A band-filling lower bound for the Hubbard model on the hexagonal close-packed lattice at n = 1

Spin-½ electrons move on an infinite three-dimensional lattice with sites A and B in each cell. Each cell's bonds, with the far end's cell offset in brackets, are of two types:
  α: A–B, B–A(1,0,0), B–A(0,1,0), B–A(0,0,1), B–A(1,0,1), B–A(0,1,1)
  β: A–A(1,0,0), B–B(1,0,0), A–A(0,1,0), B–B(0,1,0), A–A(1,−1,0), B–B(1,−1,0)
Each site has twelve bonds.

  H = −Σ_bonds t T_ij + Σ_sites U d_i,

with T_ij = Σ_σ (c†_iσ c_jσ + h.c.), n_i = n_i↑ + n_i↓ and d_i = n_i↑ n_i↓. Here t = 1 and U = 2. There is n = 1 electron per site, and e is the ground-state energy per site. How well does Pauli's principle for the Hubbard operators bound e?

Bounds are rounded outwards (lower ones down, upper ones up), and a tiny safety margin can shift even round values. Gaps and percentages come from the printed numbers.

All sites are equivalent, so a ground state averaged over lattice symmetries and spin rotations has ⟨n_iσ⟩ = 1/2. Split c_σ into ξ_σ = c_σ(1 − n_−σ) and η_σ = c_σ n_−σ. Their mean anticommutators are 1/2 and 1/2, with no cross term. On a site Σ_σ η†η = 2d and ξ†η = 0, so for any μ and λ, H − μN is a quadratic form in (ξ, η). Each level ε of the hopping matrix gives it the block [[ε − μ, ε − λ], [ε − λ, ε − μ + 1]]. Since 0 ≤ A†A ≤ {A, A†} for any sum A of these operators, the matching block of occupations lies between 0 and diag(1/2, 1/2). Its least energy f is the sum of the negative eigenvalues of that diagonal matrix times the form's block. They solve E² − τE + D = 0, with τ the product's trace and D its determinant. With both spins,
  e ≥ μ + 2 avg f(ε),
where avg is the mean over the levels.

At wave vector k the levels solve ε² + (4 cos k₁ + 4 cos k₂ + 4 cos(k₁ − k₂))ε − 6 cos k₃ + 2 cos 2k₁ + 4 cos(k₁ + k₂) − 2 cos(k₁ + k₃) − 2 cos(k₁ − k₃) + 2 cos 2k₂ − 2 cos(k₂ + k₃) − 2 cos(k₂ − k₃) + 4 cos(2k₁ − k₂) − 2 cos(k₁ − k₂ + k₃) − 2 cos(k₁ − k₂ − k₃) + 4 cos(k₁ − 2k₂) + 2 cos(2k₁ − 2k₂) = 0. Let w sum the products of t over the walks of j steps from A to each site. By j:
    1: 1 on B(−1,0,−1), A(−1,0,0), B(−1,0,0), A(−1,1,0), B(0,−1,−1), A(0,−1,0), B(0,−1,0), B(0,0,−1), B, A(0,1,0), A(1,−1,0), A(1,0,0). Σw² = 12.
    2: 12 on A; 4 on 18 sites; 3 on A(0,0,−1), A(0,0,1); 2 on 18 sites; 1 on 18 sites. Σw² = 540.
    3: 48 on A; 45 on 12 sites; 24 on 6 sites; 18 on 20 sites; 15 on 12 sites; 12 on 6 sites; 9 on 12 sites; 6 on 18 sites; 5 on 6 sites; 3 on 36 sites; 2 on 6 sites; 1 on 18 sites. Σw² = 42240.
    4: 540 on A; 360 on 12 sites; 288 on 6 sites; 240 on A(0,0,−1), A(0,0,1); 204 on 18 sites; 158 on 12 sites; 148 on 6 sites; 96 on 12 sites; 80 on 12 sites; 72 on 6 sites; 64 on 6 sites; 58 on 12 sites; 52 on 24 sites; 48 on 6 sites; 32 on 12 sites; 24 on 12 sites; 18 on 24 sites; 16 on 12 sites; 15 on A(0,0,−2), A(0,0,2); 12 on 24 sites; 8 on 18 sites; 6 on 18 sites; 4 on 36 sites; 2 on 12 sites; 1 on 18 sites. Σw² = 4038300.
The moment M_j = avg ε^j is (−1)^j w at the start, and M_2j = Σw². These and longer walks give M_1 = 0, M_2 = 12, M_3 = −48, M_4 = 540, M_5 = −4320, M_6 = 42240, M_7 = −403200 and M_8 = 4038300.

A site's |t| add up to 12, so x = ε/12 lies in [−1, 1], and any polynomial p(x) ≤ f there gives a bound. It suffices that p ≤ 0, p ≤ τ and p² − τp + D ≥ 0, which exact root isolation confirms. The mean of x^j is M_j/12^j.
  μ = 0.5, λ = 0: τ = ε, D = −0.0625, p = −10.284x² + 6x − 0.894, and 0.5 + 2(−0.894 − 10.284 × 1/12) gives e ≥ −3.0020.
  μ = 1.8, λ = 1.3: τ = ε − 1.3, D = −0.0625, p = −11.972x⁴ − 20.51x³ − 11.203x² + 9.903x − 1.447, and 1.8 + 2(−1.447 − 11.203 × 1/12 − 20.51 × (−1/36) − 11.972 × 5/192) gives e ≥ −2.4453.
  μ = 1.8, λ = 1.3: τ = ε − 1.3, D = −0.0625, p = 14.505x⁶ + 20.436x⁵ − 7.848x⁴ − 23.822x³ − 11.886x² + 10.036x − 1.427, and 1.8 + 2(−1.427 − 11.886 × 1/12 − 23.822 × (−1/36) − 7.848 × 5/192 + 20.436 × (−5/288) + 14.505 × 55/3888) gives e ≥ −2.4196.
For the last, with each entry rounded from its exact value:
ε | τ | D | roots | f | p
−12 | −13.300 | −0.063 | −13.305, 0.005 | −13.305 | −13.306
−9 | −10.300 | −0.063 | −10.306, 0.006 | −10.306 | −10.341
−6 | −7.300 | −0.063 | −7.309, 0.009 | −7.309 | −7.341
−3 | −4.300 | −0.063 | −4.314, 0.014 | −4.314 | −4.354
0 | −1.300 | −0.063 | −1.346, 0.046 | −1.346 | −1.427
3 | 1.700 | −0.063 | −0.036, 1.736 | −0.036 | −0.040
6 | 4.700 | −0.063 | −0.013, 4.713 | −0.013 | −1.983
9 | 7.700 | −0.063 | −0.008, 7.708 | −0.008 | −5.688
12 | 10.700 | −0.063 | −0.006, 10.706 | −0.006 | −0.006

Upper bounds come from trial states. Uncorrelated sites, filled at random so as to minimize just the on-site terms, have energy 0. A Hartree–Fock state with no appreciable local spins and about equal densities on all sites gives e ≤ −2.1115. Separate rods holding 5/9 of the bonds, in matrix-product states of bond dimension 50, give e ≤ −1.3449. A gap is the distance from a lower bound to −2.1115, relative to the energy 2.1115 gained over the uncorrelated sites.

Higher degrees use longer walks:
highest degree allowed | μ | λ | lower bound | gap | seconds
2 | 0.5 | 0 | −3.0020 | 42% | 0.2
4 | 1.8 | 1.3 | −2.4453 | 16% | 0.3
6 | 1.8 | 1.3 | −2.4196 | 15% | 0.2
8 | 1.45 | 0.95 | −2.3486 | 11% | 0.4
12 | 1.33 | 0.85 | −2.2785 | 7.9% | 0.4
16 | 1.43 | 0.94 | −2.2533 | 6.7% | 0.9
24 | 1.36 | 0.87 | −2.2328 | 5.7% | 1

Bounding the two parts of H separately gives −2.6535 for the free band (at degree 24) and 0 for the on-site term, a gap of 26%. The table's last row closes 78% of that. With λ = μ, so that no multiple of ξ†η = 0 is added to H − μ Σ c†c, degree 24 gives −2.4350 in place of −2.2328.

Anderson's bound instead spreads one cell of H − μN over equivalent terms of an operator h on the sites A011 B100 A101 B101 A111 A201, numbered from 1, and takes its lowest level over all particle numbers. Sites are named by position, so B100 is site B of cell (1,0,0). The best weights, at μ = 3, round to
  h = −4.39(T_23 + T_25 + T_34 + T_45)/4 − 1.61(T_26 + T_46)/2 − 0.96(T_13 + T_15)/2 − 1.64 T_35 − 3.4(T_36 + T_56)/2 + 0.27 d_1 + 1.15(d_2 + d_4)/2 + 1.57(d_3 + d_5)/2 + 1.01 d_6 + 0.08 n_1 − 0.62(n_2 + n_4)/2 − 3.82(n_3 + n_5)/2 − 1.64 n_6.
With 0, 1, 2, … electrons the lowest levels are about 0.00, −6.25, −12.30, −12.57, −12.771, −12.807, −12.810, −12.804, −12.41, −11.83, −10.99, −9.55, −8.00. The proved minimum gives e ≥ [−12.8098 + 3 × 2]/2 = −3.4049. A separate certificate, not shown, has less rounded coefficients, and its own minimum over all particle numbers gives −3.4031.
Below, n varies, and new upper bounds are from mean-field states.
n | separate parts | degree 24 | cluster | upper bound
1/4 | −1.8040 | −1.7802 | −2.9739 | −1.7551
1/2 | −2.5480 | −2.4495 | −4.0750 | −2.3956
3/4 | −2.7601 | −2.5330 | −3.9209 | −2.4388
1 | −2.6535 | −2.2328 | −3.4031 | −2.1115
The cluster never beats the degree-24 bound here.

Result: −2.2328 ≤ e ≤ −2.1115, a gap of 5.7%. The lower bound comes from band filling at degree 24, by a separate certificate that is not shown.